Handy–Bessis bounds for the potential −0.5/r + r inside a hard wall at r = 2 (two dimensions, ℓ = 0)

A particle in two dimensions has H = p² + V(r) inside a hard wall at r = 2, with V = −0.5/r + r and ħ = 2m = 1. Its angular momentum is ℓ = 0. Bound the lowest level of this sector, E₀.

Bounds, including derived ones, are rounded outwards (lower ones down, upper ones up). Widths come from the printed numbers.

The reduced radial function u obeys −u″ + Uu = Eu, with U = −0.25r⁻² − 0.5r⁻¹ + r, and vanishes at the origin like √r. The lowest state has no node, so μₜ = ∫rᵗ Gu dr, with G = √r, are the moments of a positive measure. For a test function Gh, (H − E)Gh = GR with
  R = −h″ − r⁻¹h′ + (r − 0.5r⁻¹ − E)h.
At E = E₀, ∫GRu dr = −σh(2), where σ = √r |u′| at r = 2. Taking h = rᵗ gives
  μₜ₊₁ − Eμₜ − 0.5μₜ₋₁ − t²μₜ₋₂ + σ·2ᵗ = 0
With μ₀ = 1, in terms of E, μ₁ and μ₋₁,
  σ = E − μ₁ + 0.5μ₋₁
  μ₂ = 0.5 − 2E + 2μ₁ + Eμ₁
  μ₃ = 4 − 3.5E − 2E² + 4.5μ₁ + 2Eμ₁ + E²μ₁ − 2μ₋₁
  μ₄ = 0.25 − 5E − 3.5E² − 2E³ + 18μ₁ + 5Eμ₁ + 2E²μ₁ + E³μ₁ − 4μ₋₁ − 2Eμ₋₁

Their Hankel matrix must be positive, also when weighted by 2r⁻¹ − 1. For instance,
  μ₂ − μ₁² = 0.5 − 2E + 2μ₁ + Eμ₁ − μ₁² ≥ 0
  μ₁μ₃ − μ₂² = −0.25 + 2E − 4E² + 2μ₁ + 3.5Eμ₁ + 2E²μ₁ + 0.5μ₁² − 2Eμ₁² − 2μ₁μ₋₁ ≥ 0
Where that fails, some h has R > 0 and is not negative at a wall, which the integral above forbids at E₀. At E = 0.8,
  h = −r³ + 100r² − 800r + 1230
  h′ = −3r² + 200r − 800
  h″ = −6r + 200
  R = −r⁴ + 100.8r³ − 879.5r² + 1829r − 984 + 185r⁻¹
R is positive for 0 < r < 2. As h > 0 too, the local energy E + R/h exceeds E, and E₀ > 0.8 (Barta).
At E = 1.225,
  h = r⁵ − 15r⁴ + 61r³ − 69.8r² − 138.5r + 276.23
  h′ = 5r⁴ − 60r³ + 183r² − 139.6r − 138.5
  h″ = 20r³ − 180r² + 366r − 139.6
  R = r⁶ − 16.225r⁵ + 78.875r⁴ − 162.025r³ + 156.505r² − 68.2075r + 10.06825 + 0.385r⁻¹
R is positive for 0 < r < 2, with minimum 0.045 at r ≈ 0.507. Also h > 0, so E₀ > 1.225.
At E = 1.6,
  h = −r³ + 2.2r² + 6r − 12.7
  h′ = −3r² + 4.4r + 6
  h″ = −6r + 4.4
  R = −r⁴ + 3.8r³ + 2.98r² − 14.4r + 8.52 + 0.35r⁻¹
R is positive for 0 < r < 2, with minimum 0.19 at r ≈ 1.08. Here h(2) = 0.1, and h changes sign at r ≈ 1.97. Kept only where h < 0, so that hR < 0, the test function is a trial state of energy below E, so E₀ < 1.6.
At E = 1.24,
  h = −r⁵ + 12r⁴ − 46r³ + 53r² + 94.5r − 192.98
  h′ = −5r⁴ + 48r³ − 138r² + 106r + 94.5
  h″ = −20r³ + 144r² − 276r + 106
  R = −r⁶ + 13.24r⁵ − 60.38r⁴ + 129.04r³ − 140.22r² + 77.34r − 19.9548 + 1.99r⁻¹
R is positive for 0 < r < 2, with minimum 0.025 at r ≈ 0.915. Here h(2) = 0.02, and h changes sign just inside the wall, so E₀ < 1.24.
The table has the best bounds found as more moments are used, each with an exactly checked h. Diagonalization guides the search for E. The interval's width is relative to the first excitation energy in this sector, E₁ − E₀ ≈ 6.27.

moments up to | matrix size | E₀ | width | seconds
r² | 2 | none | — | 0.1
r⁴ | 3 | [0.94, 1.51] | 0.091 | 0.02
r⁶ | 4 | [1.227, 1.2372] | 0.0016 | 0.03
r⁸ | 5 | [1.23256, 1.23282] | 4.1×10⁻⁵ | 0.03
r¹⁰ | 6 | [1.232664, 1.2326746] | 1.7×10⁻⁶ | 0.03
r¹² | 7 | [1.23267003, 1.23267009] | 9.6×10⁻⁹ | 0.06

With moments up to r⁴: without the matrix weighted by 2r⁻¹ − 1, only E₀ ≥ −0.6 is found.

Let E* be the lowest level for ℓ = 1. With test functions r^(3/2) h, and now μₜ = ∫rᵗ r^(3/2) u dr and σ = r^(3/2) |u′| at r = 2,
  R = −h″ − 3r⁻¹h′ + (r − 0.5r⁻¹ − E)h
  μₜ₊₁ − Eμₜ − 0.5μₜ₋₁ − t(t + 2)μₜ₋₂ + σ·2ᵗ = 0
  σ = E − μ₁ + 0.5μ₋₁
  μ₂ = 0.5 − 2E + 2μ₁ + Eμ₁ + 2μ₋₁
  μ₃ = 8 − 3.5E − 2E² + 4.5μ₁ + 2Eμ₁ + E²μ₁ − 2μ₋₁ + 2Eμ₋₁
At E = 3.8,
  h = r³ + 20r² − 140r + 193
  h′ = 3r² + 40r − 140
  h″ = 6r + 40
  R = r⁴ + 16.2r³ − 216.5r² + 700r − 823.4 + 323.5r⁻¹
R is positive for 0 < r < 2, with minimum 0.78 at r ≈ 1.01. Also h > 0, so E* > 3.8.
At E = 4.8,
  h = −r³ + 3r² + 0.7r − 5.38
  h′ = −3r² + 6r + 0.7
  h″ = −6r + 6
  R = −r⁴ + 7.8r³ − 13.2r² + 4.76r + 1.474 + 0.59r⁻¹
R is positive for 0 < r < 2, with minimum 0.063 at r ≈ 1.24. Here h(2) = 0.02, and h changes sign at r ≈ 1.97, so E* < 4.8.
Moments up to r¹² put E* in [4.22718278, 4.22718291], and E* − E₀ in [2.99451269, 2.99451288].